A lower bound worked in full for nitrous oxide (N₂O) with N1–N2–O at 90°, (4e, 3o)

The model geometry is linear, with these bond lengths in Å: N1–N2 1.13; N2–O 1.17. From there the angle N1–N2–O is set to 90°. H is the Coulomb Hamiltonian of 4 electrons in the 3 natural orbitals of a ¹A′ CASSCF/def2-SVP solution, with 9 inner orbitals (9 a′) kept full.

Orbitals (Cs labels; main atomic weights):
1 (a″): π(N2–O); O 2p 83%, N2 2p 16%
2 (a″): π(N1–N2); N1 2p 64%, N2 2p 28%
3 (a″): π*(N1–N2, N2–O); N2 2p 54%, N1 2p 34%

With E_pq = Σ_σ a†_pσ a_qσ, and leaving out the constant energy of the nuclei and inner orbitals, H = Σ h_pq E_pq + ½ Σ (pq|rs)(E_pq E_rs − δ_qr E_ps). The integrals below, rounded to whole millihartrees (mEh), define this finite model, whose lower bounds say nothing about the continuum. Those not related to them by permutation symmetry are zero.
h₁₁ = −2116, h₂₂ = −1879, h₃₃ = −1519, h₁₂ = −113, h₁₃ = 21, h₂₃ = −28
(11|11) = 702, (22|22) = 573, (33|33) = 593, (11|22) = 387, (11|33) = 431, (22|33) = 556
(12|12) = 45, (13|13) = 66, (23|23) = 164
(11|12) = −72, (11|13) = −79, (11|23) = 85, (12|13) = 52, (12|22) = 41, (12|23) = 4, (12|33) = 46, (13|22) = 33, (13|23) = 20, (13|33) = 52, (22|23) = −78, (23|33) = −16

Enclose its lowest singlet energy E by a trial state and a certificate short enough to check.

Energy bounds are rounded outwards (lower ones down, upper ones up), and floors on eigenvalues are rounded down. Gaps come from the printed energies.

The determinant Φ with occupations |220⟩ has E₀ = 2h₁₁ + 2h₂₂ + (11|11) + (22|22) + 4(11|22) − 2(12|12) = −5257. These orthogonal functions have its spin:
E₃₂²Φ/2, with coupling to Φ (23|23) = 164, lies −2h₂₂ + 2h₃₃ − (22|22) + (33|33) − 4(11|22) + 4(11|33) + 2(12|12) − 2(13|13) = 874 above it
E₃₁²Φ/2, with coupling to Φ (13|13) = 66, lies −2h₁₁ + 2h₃₃ − (11|11) + (33|33) − 4(11|22) + 4(22|33) + 2(12|12) − 2(23|23) = 1523 above it
On Φ and these, H − E₀ has the lower triangle [0; 164, 874; 66, 45, 1523]. The coefficients 1, −0.18, −0.04 give E ≤ −5257 − 32.9176/1.034 ≤ −5288.83. Full CI, which is numerically exact, gives E ≤ −5288.849, so the correlation energy E₀ − E is 31.849 mEh.

On 4 electrons, H is a sum over pairs of K = (h + h′)/3 + v, where h and h′ act on the pair's two electrons and v is their repulsion. A singlet has on average 3 singlet and 3 triplet pairs. Each costs at least K's lowest eigenvalue for its spin (the D condition). The normalized pair 11 has 2×(−2116)/3 + 702 = −708.7, and 12 has (−2116 − 1879)/3 + 387 ± 45. Here are K's blocks, as rounded lower triangles, each with a floor on its eigenvalues that was proved by exact elimination.
Singlet 11, 12, 13, 22, 23, 33: [−708.7; −155.1, −899.7; −101.8, 127.7, −714.7; 45.0, 4.7, 5.7, −679.7; 73.5, 44.0, 28.3, −123.5, −412.7; 66.0, 28.3, 83.4, 164.0, −35.8, −419.7] ≥ −1014.0
Triplet 12, 13, 23: [−989.7; 23.7, −846.7; −36.0, −11.7, −740.7] ≥ −998.0
So E ≥ −3×1014.0 − 3×998.0 = −6036.0, a gap of 2346% of the correlation energy.

Holes give the Q condition. The full shell has the Fock elements F₁₁ = −2116 + 702 + 2×387 − 45 + 2×431 − 66 = 111, F₂₂ = −1879 + 573 + 2×387 − 45 + 2×556 − 164 = 371, F₃₃ = −1519 + 593 + 2×431 − 66 + 2×556 − 164 = 818, F₁₂ = −72, F₁₃ = 56 and F₂₃ = −4, and the energy tr(h + F) = −4214. Its 2 holes have −F for h and the same repulsion, and form one singlet pair.
Singlet 11, 12, 13, 22, 23, 33: [480.00; 0, −50.00; −190.92, 141.00, −432.00; 45.00, 159.81, 5.66, −169.00; 73.54, −19.00, 138.00, −104.65, −469.00; 66.00, 28.28, −5.66, 164.00, −16.97, −1043.00] ≥ −1074.85
So E ≥ −4214 − 1074.85 = −5288.85, which is exact but for rounding, since any state of one pair is allowed.